An electron in an island with two mirror planes and 11 facets

In nm, the crystal is cut out by z ≥ 0, x + y ≤ 3, y + z ≤ 3 and x + y + z ≤ 4, with their images under sign changes of x and y. Bound the lowest eigenvalue λ of the continuum −∇² with hard walls, and the confinement energy 38.1λ/m meV for an effective mass of m = 0.1 electron masses.

Bounds are rounded outwards (lower ones down, upper ones up). Gaps, percentages and energies in meV come from the printed bounds.

facet | copies | corners | area | distance from (0, 0, 3/2) | copies×area/distance
z = 0 | 1 | (0, −3, 0), (3, 0, 0), (0, 3, 0), (−3, 0, 0) | 18 | 3/2 | 12
x + y = 3 | 4 | (3, 0, 0), (0, 3, 0), (1, 2, 1), (3, 0, 1) | 5√2/2 | 3√2/2 | 20/3
y + z = 3 | 2 | (−1, 2, 1), (−1, 0, 3), (1, 0, 3), (1, 2, 1), (0, 3, 0) | 5√2 | 3√2/4 | 40/3
x + y + z = 4 | 4 | (3, 0, 1), (1, 2, 1), (1, 0, 3) | 2√3 | 5√3/6 | 48/5

The volume is 9 + 10 + 5 + 20/3 = 92/3, and a ball of that volume has a lower level (Faber–Krahn), so λ ≥ 2.617. A trial state that is constant on scaled copies of the surface gives λ ≤ π²Σ(area/distance)/(3×volume) ≈ π²×41.600/(3×30.667), at most 4.463.

The section at height z has the area S = 18 − 2z² for 0 ≤ z ≤ 1 and 30 − 16z + 2z² for 1 ≤ z ≤ 3. By Faber–Krahn in the plane it costs at least V = (2.4048255…)²π/S, so the lowest level of −f″ + Vf is a lower bound. With each slab's least V, integrate −f″ + Vf = 2.84f downwards from f(3) = 0:

down to z | largest S | V ≥ | −f′/f
2.8 | 0.8800 | 20.6 | 6.13
2.6 | 1.920 | 9.46 | 3.45
2.4 | 3.120 | 5.82 | 2.42
2.2 | 4.480 | 4.05 | 1.80
2 | 6.000 | 3.02 | 1.35
1.8 | 7.680 | 2.36 | 0.986
1.6 | 9.520 | 1.90 | 0.663
1.4 | 11.52 | 1.57 | 0.357
1.2 | 13.68 | 1.32 | 0.043
1 | 16.00 | 1.13 | −0.304
0.8 | 16.72 | 1.08 | −0.709
0.6 | 17.28 | 1.05 | −1.26
0.4 | 17.68 | 1.02 | −2.20
0.2 | 17.92 | 1.01 | −4.69
0 | 18.00 | 1.00 | −129

With no node, λ ≥ 2.84. Among states even under x → −x and y → −y, Liu's Crouzeix–Raviart bound (9168 faces) puts the first two levels above 3.15 and 6.35. Given the second, Lehmann–Goerisch turns each Ritz upper bound into a lower one, here with polynomials on 65 tetrahedra:

degree | functions | lower | upper | gap/upper | time
2 | 74 | 3.37 | 3.56 | 5.3% | 20 ms
3 | 263 | 3.4633 | 3.4700 | 0.19% | 30 ms
4 | 640 | 3.4664 | 3.4675 | 0.032% | 50 ms
6 | 2218 | 3.46696 | 3.46711 | 0.0043% | 0.5 s

With 3.46696 ≤ λ ≤ 3.46711, the energy is 1320.91 to 1320.97 meV, of which Faber–Krahn proves 75% and the slices 82%. The lowest level that is odd under x → −x lies in [5.4018, 5.4049], by the same method, so it is 737.1 to 738.4 meV higher. The lowest level that is odd under y → −y lies in [6.4202, 6.4256], by the same method, so it is 1125.1 to 1127.3 meV higher.